How much charge puts FeH²⁶⁺'s 3dδ level at −50?

An electron in ℝ³ has H = −½Δ − λ(26/r_A + 1/r_B) in atomic units, with A and B fixed 0.15 apart. 3dδ is the lowest level with axial angular momentum 2. We enclose the coupling λ at which its energy is −50.

Bounds are rounded outwards (lower ones down, upper ones up), and the denominator ⟨P·WP⟩ is rounded down. Gaps come from the printed bounds.

Put ξ = (r_A+r_B)/0.15, η = (r_B−r_A)/0.15 and ψ = (x+iy)²e^(−0.75ξ)P(ξ,η), with AB along z. Times 2r_Ar_B, the equation becomes LP = λWP, with W = 4.05ξ + 3.75η ≥ 0.3 and
LP = −(ξ²−1)(P_ξξ − 1.5P_ξ) − 6ξ(P_ξ − 0.75P) − (1−η²)(P_ηη − 0.5625P) + 6ηP_η.
L is symmetric for the weight [(ξ²−1)(1−η²)]²e^(−1.5ξ), under which ξ and η are independent, with ⟨ξ⟩ = 145/39, ⟨ξ²⟩ = 619/39, ⟨η²⟩ = 1/7, ⟨η⁴⟩ = 1/21, ⟨η⁶⟩ = 5/231, ⟨η⁸⟩ = 5/429 and ⟨η¹⁰⟩ = 1/143.

λ is the lowest eigenvalue of this problem, and Temple's bound needs a floor ρ under the second. The values of 1/λ are the eigenvalues of the attraction relative to −½Δ + 50. For one charge Z they are (1/10)Z times 1/3 (once), 1/4, 1/5, …, from hydrogen's levels at m = 2. By Weyl's inequality, the sum's second is at most A's second plus B's first. So 1/λ₂ ≤ (13/5)(1/4) + (1/10)(1/3), and ρ = 60/41 will do. Adding the two top ones already gives λ ≥ 10/9.

L acts as
L(1) = 0.5625 + 4.5ξ − 0.5625η²,
L(η) = 6.5625η + 4.5ξη − 0.5625η³,
L(η²) = −2 + 14.5625η² + 4.5ξη² − 0.5625η⁴,
L(η³) = −6η + 24.5625η³ + 4.5ξη³ − 0.5625η⁵,
so P = 16 + 11η + 4η² + η³ has LP = 1 + 72ξ + 66.1875η + 49.5ξη + 49.25η² + 18ξη² + 18.375η³ + 4.5ξη³ − 2.25η⁴ − 0.5625η⁵ and WP = 64.8ξ + 60η + 44.55ξη + 41.25η² + 16.2ξη² + 15η³ + 4.05ξη³ + 3.75η⁴.
Then ⟨P·LP⟩/⟨P·WP⟩ ≈ 5162.509/4628.615, the mean, is between 1.11534 and 1.11535, so λ ≤ 1.11535. The residual f = LP − 1.12WP is
1 − 0.576ξ − 1.0125η − 0.396ξη + 3.05η² − 0.144ξη² + 1.575η³ − 0.036ξη³ − 6.45η⁴ − 0.5625η⁵.
Averaged over η, f² is about 1.388 − 1.277ξ + 0.3802ξ², and its exact coefficients give ⟨f²⟩ ≤ 2.68. The variance is at most ⟨f²/W⟩/⟨P·WP⟩, and W ≥ 0.3 puts that under 2.68/(0.3×4628.615) ≤ 0.00194. Temple's bound, mean − variance/(ρ − mean), is λ ≥ 1.11534 − 0.00194/(60/41 − 1.11535) ≥ 1.1097, still short of 10/9.

Goerisch's device recovers what W ≥ 0.3 wastes: for any polynomial w, ⟨f²/W⟩ ≤ 2⟨fw⟩ − ⟨Ww²⟩ + ⟨(f−Ww)²⟩/0.3. From 8.94 at w = 0, the best w of degrees (0,1) in ξ and η gives 0.956 (λ ≥ 1.11474), (1,2) gives 0.465 (λ ≥ 1.11505), (1,4) gives 0.275 (λ ≥ 1.11516), (2,6) gives 0.175 (λ ≥ 1.11523) and (4,8) gives 0.139 (λ ≥ 1.11525).

At w = 0, dropping any term but the 16 from 16 + 11η + 4η² + η³ leaves only λ ≤ 1.15 without 11η, [0.90, 1.12] without 4η² and [1.100, 1.116] without η³.

Lehmann's method maximizes Temple's bound over all P of given degrees in ξ and η, still with ρ = 60/41. The small w has the same degrees as P, and the large w, which the gap refers to, one more in ξ and two more in η. Each row raises whichever degree turns out to help more.
degrees | λ ≥ (small w) | λ ≥ (large w) | λ ≤ | gap/λ | time
(0,0) | none | 1.033 | 1.144 | 10% | 1 ms
(1,0) | none | 1.109 | 1.143 | 3.0% | 2 ms
(1,1) | 1.1118 | 1.1141 | 1.1167 | 0.23% | 4 ms
(1,2) | 1.11473 | 1.11519 | 1.11537 | 0.016% | 8 ms
(1,3) | 1.115251 | 1.115316 | 1.115336 | 0.0018% | 10 ms
(2,3) | 1.1152959 | 1.1153279 | 1.1153352 | 0.00065% | 30 ms
(3,3) | 1.1153064 | 1.1153310 | 1.1153351 | 0.00037% | 50 ms
(3,4) | 1.1153303 | 1.1153332 | 1.1153348 | 0.00014% | 80 ms
(4,4) | 1.11533308 | 1.11533419 | 1.11533472 | 4.8×10⁻⁵% | 0.1 s

By scaling, charges 26 and 1 at the distance 0.15λ have the energy (−50)/λ². By the virial theorem, distance times energy falls as they part, so FeH²⁶⁺ at 0.15 has 3dδ above (−50)/1.115334 ≥ −44.83.